A one-dimensional mixture of three Bose gases with contact repulsion

Spinless particles fill an infinite line, with ħ = 1, total density 1 and pair potentials λc δ(x − x′). We bound the ground-state energy per particle, E, at λ = 0.05, 0.1, 0.5 and 2.

Species | Density | Mass | c with A | c with B | c with C
A (boson) | 0.5 | 1 | 6 | 3 | 4
B (boson) | 0.3 | 1 | 3 | 8 | 8
C (boson) | 0.2 | 1 | 4 | 8 | 8

Bounds on E and e(γ) are rounded outwards (lower ones down, upper ones up). Gaps come from the printed numbers.

A Lieb–Liniger gas of density n, inverse mass μ and coupling g has the energy density μn³e(γ)/2, with γ = g/(μn). Here e rises from γ at weak coupling to π²/3, and is enclosed from its integral equation, at the unrounded γ. The lowest state of any symmetry is bosonic, so this is a lower bound for any set of species that share μ and g. Split H into such pieces, where the μ's of those that hold a species add to at most its 1/mass, and the g's of those that hold a pair to at most its λc. The pieces' energies add to a lower bound.

λ | Piece | n | μ | g | γ | e(γ) ≥ | Energy
0.05 | ABC | 1 | 0.51 | 0.15 | 0.294 | 0.23199 | 0.05916
0.05 | AC | 0.7 | 0.13 | 0.05 | 0.549 | 0.39593 | 0.00883
0.05 | BC | 0.5 | 0.36 | 0.2 | 1.11 | 0.69236 | 0.01558
0.05 | A | 0.5 | 0.36 | 0.1 | 0.556 | 0.39957 | 0.00899
0.05 | B | 0.3 | 0.13 | 0.05 | 1.28 | 0.76998 | 0.00135
So E ≥ 0.0939. Unused coupling: BC 0.05.
0.1 | ABC | 1 | 0.51 | 0.3 | 0.588 | 0.4189 | 0.10682
0.1 | AC | 0.7 | 0.13 | 0.1 | 1.10 | 0.6866 | 0.01531
0.1 | BC | 0.5 | 0.36 | 0.4 | 2.22 | 1.124 | 0.02529
0.1 | A | 0.5 | 0.36 | 0.2 | 1.11 | 0.6923 | 0.01558
0.1 | B | 0.3 | 0.13 | 0.1 | 2.56 | 1.230 | 0.00216
So E ≥ 0.1651. Unused coupling: BC 0.1.
0.5 | ABC | 1 | 0.65 | 1.5 | 2.31 | 1.152 | 0.3744
0.5 | AC | 0.7 | 0.12 | 0.5 | 5.95 | 1.912 | 0.0393
0.5 | BC | 0.5 | 0.23 | 2 | 17.4 | 2.653 | 0.0381
0.5 | A | 0.5 | 0.23 | 1 | 8.70 | 2.209 | 0.0318
0.5 | B | 0.3 | 0.12 | 0.5 | 13.9 | 2.526 | 0.0041
So E ≥ 0.487. Unused coupling: BC 0.5.
2 | ABC | 1 | 0.977 | 6 | 6.14 | 1.9374 | 0.9464
2 | AC | 0.7 | 0.023 | 2 | 124 | 3.1864 | 0.0126
2 | B | 0.3 | 0.023 | 10 | 1450 | 3.2808 | 0.0010
So E ≥ 0.960. Unused coupling: AA 4, BC 10, CC 8.

From above, a group of species shares one Lieb–Liniger wavefunction, with μ averaged over its particles and g over its pairs. Groups that overlap are independent, and add the mean field λc n n′ for each two of their species.

λ | Group | n | μ | g | γ | e(γ) ≤ | Energy
0.05 | A | 0.5 | 1 | 0.3 | 0.600 | 0.4259 | 0.02662
0.05 | BC | 0.5 | 1 | 0.4 | 0.800 | 0.5372 | 0.03358
Mean field adds 0.04250, so E ≤ 0.1027.
0.1 | A | 0.5 | 1 | 0.6 | 1.20 | 0.7334 | 0.04584
0.1 | BC | 0.5 | 1 | 0.8 | 1.60 | 0.9024 | 0.05640
Mean field adds 0.08500, so E ≤ 0.1873.
0.5 | ABC | 1 | 1 | 2.6 | 2.60 | 1.242 | 0.6210
So E ≤ 0.621.
2 | ABC | 1 | 1 | 10.4 | 10.4 | 2.339 | 1.1695
So E ≤ 1.170.

Method | λ = 0.05 | λ = 0.1 | λ = 0.5 | λ = 2
E ≥, pieces of one species (0.03 s per λ) | 0.0415 | 0.0691 | 0.164 | 0.229
E ≥, pieces of up to two species (0.05 s) | 0.0842 | 0.1467 | 0.408 | 0.649
E ≥, pieces of up to three species (0.07 s) | 0.0939 | 0.1651 | 0.487 | 0.960
E ≤, all independent | 0.1081 | 0.2022 | 0.830 | 2.890
E ≤, one group | 0.1041 | 0.1892 | 0.621 | 1.170
E ≤, all apart | 0.1342 | 0.2397 | 0.732 | 1.261
E ≤, best grouping | 0.1027 | 0.1873 | 0.621 | 1.170
best gap/upper bound | 8.6% | 12% | 22% | 18%